A moment bootstrap for the spinless t–V model on the frustrated diamond chain at n = 2/3

Spinless fermions move on an infinite one-dimensional lattice with sites A, B and C in each cell. Each cell's bonds, with the far end's cell offset in brackets, are of two types:
  α (sides): A–B, A–C, B–A(1), C–A(1), with t = 1, V = 1
  β (short diagonals): B–C, with t = −0.5, V = 0.5
Coordination numbers are 4 for A, and 3 for B and C.

  H = Σ_bonds [−t T_ij + V n_i n_j],

with T_ij = c†_i c_j + h.c. and n_i = c†_i c_i. There are n = 2/3 fermions per site, or 2 per cell, and e is the ground-state energy per site. Which families of operators raise the lower bound on e most?

Bounds on e are rounded outwards (lower ones down, upper ones up). Gaps and percentages come from the rounded bounds.

For any operators O_a, the matrix ⟨O_a† O_b⟩ is positive semidefinite. The expectation values (moments) of a ground state averaged over the symmetries of H obey this. So the least energy of all symmetric moments that do, and that have the given density, is a lower bound, which a sum of squares certifies. Sites are named by position, so B1 is site B of cell 1. The equations of motion
  [c(A1), H] = −[c(B0) + c(C0) + c(B1) + c(C1)] + [n(B0) + n(C0) + n(B1) + n(C1)] c(A1),
  [c(B0), H] = −[c(A0) + c(A1)] + 0.5 c(C0) + [n(A0) + n(A1)] c(B0) + 0.5 n(C0) c(B0)
suggest which O to try.

Positive density matrices on single bonds, kept throughout, give e ≥ −0.62410. At that optimum the amplitudes g = ⟨c†_i c_j⟩ around site A have Σg² = 4 × 0.3482² ≈ 0.485, above Pauli's limit ⟨n⟩(1 − ⟨n⟩) = 0.413 × 0.587 ≈ 0.242. Operators are taken from windows: those of radius 0 to 7, counted in bonds, around the sites A0 B0 hold 2, 6, 9, 12, 15, 18, 21 and 24 sites. Taking as O every c_i and c†_i in the largest window gives −0.30140. With windows of radius 0, 1, 2, 3, 5 and 7 this bound is −0.62410, −0.35386, −0.31915, −0.30881, −0.30284 and −0.30140.

Upper bounds come from trial states. Uncorrelated sites, filled at random, have energy 2/3. A Hartree–Fock state with about equal densities on equivalent sites gives e ≤ −0.22192. A matrix-product state of bond dimension 16 gives e ≤ −0.22378. A gap is the distance from a lower bound to −0.22378, relative to the energy 2/3 + 0.22378 ≈ 0.89045 gained over the uncorrelated sites.

Each round now tries every remaining family and keeps the best. One-site operators fill the window of radius 7, and the others that of radius 6, which has 33 bonds. Here a pair i, j is a bond; a triple i, j, k is any three connected sites; l is two bonds from i; ñ_i = n_i − ½. Adjoints are included. The 7-site ρ is the density matrix of the sites A0 B0 C0 A1 B1 C1 A2. A ground state also has ⟨[H, O]⟩ = 0, which is tried for number-conserving O of low degree whose equation needs no new moments. Trials above a size limit were skipped. Each entry is the rise of the rounded lower bound, in percent of the distance 0.07762 from −0.30140 to the upper bound, and 0 stands for anything under 0.05.
family | new moments at first | round 1 | round 2 | round 3
{n_i, c†_i c_j} | 186 | 83.6 | 0 | 0.1
c_i c_j | 56 | 10.2 | 0 | 0
ñ_i c_j | 278 | 96.7 | kept | kept
ñ_i ñ_j | 54 | 0 | 0 | 0
c†_i c_j c_k | 1034 | 0 | not tried | not tried
ñ_i ñ_j c_k | 1077 | 93.4 | not tried | not tried
c_i c_j c_k | 153 | 0 | 0.1 | 0
c†_i c_l | 95 | 0 | 0 | 0
7-site ρ | 492 | 93.6 | 1.4 | kept
⟨[H, O]⟩ = 0 | 0 | no equations | 0 | 0
Most of what 7-site ρ offered in round 1 is also supplied by ñ_i c_j. Most of what {n_i, c†_i c_j} offered in round 1 is also supplied by ñ_i c_j.

In the ladder each row adds to those above it. The last columns are some uncertified means at one optimum. Sums and limits use their unrounded values.
added | moments | largest matrix | seconds for this solve alone | lower bound | gap | T_ij on α | n_i n_j on α | T_ij on β | n_i n_j on β | Σg² | Pauli's limit
bonds only | 6 | 2 | <0.1 | −0.62410 | 45% | 0.696 | 0.207 | −0.413 | 0.587 | 0.485 | 0.242
c_i | 34 | 24 | <0.1 | −0.30140 | 8.7% | 0.434 | 0.165 | −0.330 | 0.670 | 0.188 | 0.221
ñ_i c_j | 312 | 90 | 0.6 | −0.22633 | 0.29% | 0.414 | 0.189 | −0.279 | 0.721 | 0.172 | 0.201
7-site ρ | 751 | 90 | 2 | −0.22524 | 0.16% | 0.415 | 0.190 | −0.277 | 0.723 | 0.172 | 0.200
{n_i, c†_i c_j} | 903 | 91 | 3 | −0.22516 | 0.15% | 0.415 | 0.190 | −0.276 | 0.724 | 0.172 | 0.200

From the bound −0.22516 after round 3, leaving out c_i costs 0.00414; ñ_i c_j costs 0.00261; 7-site ρ costs 0.00117; {n_i, c†_i c_j} costs 0.00008.

Result: −0.22516 ≤ e ≤ −0.22378, a gap of 0.15%.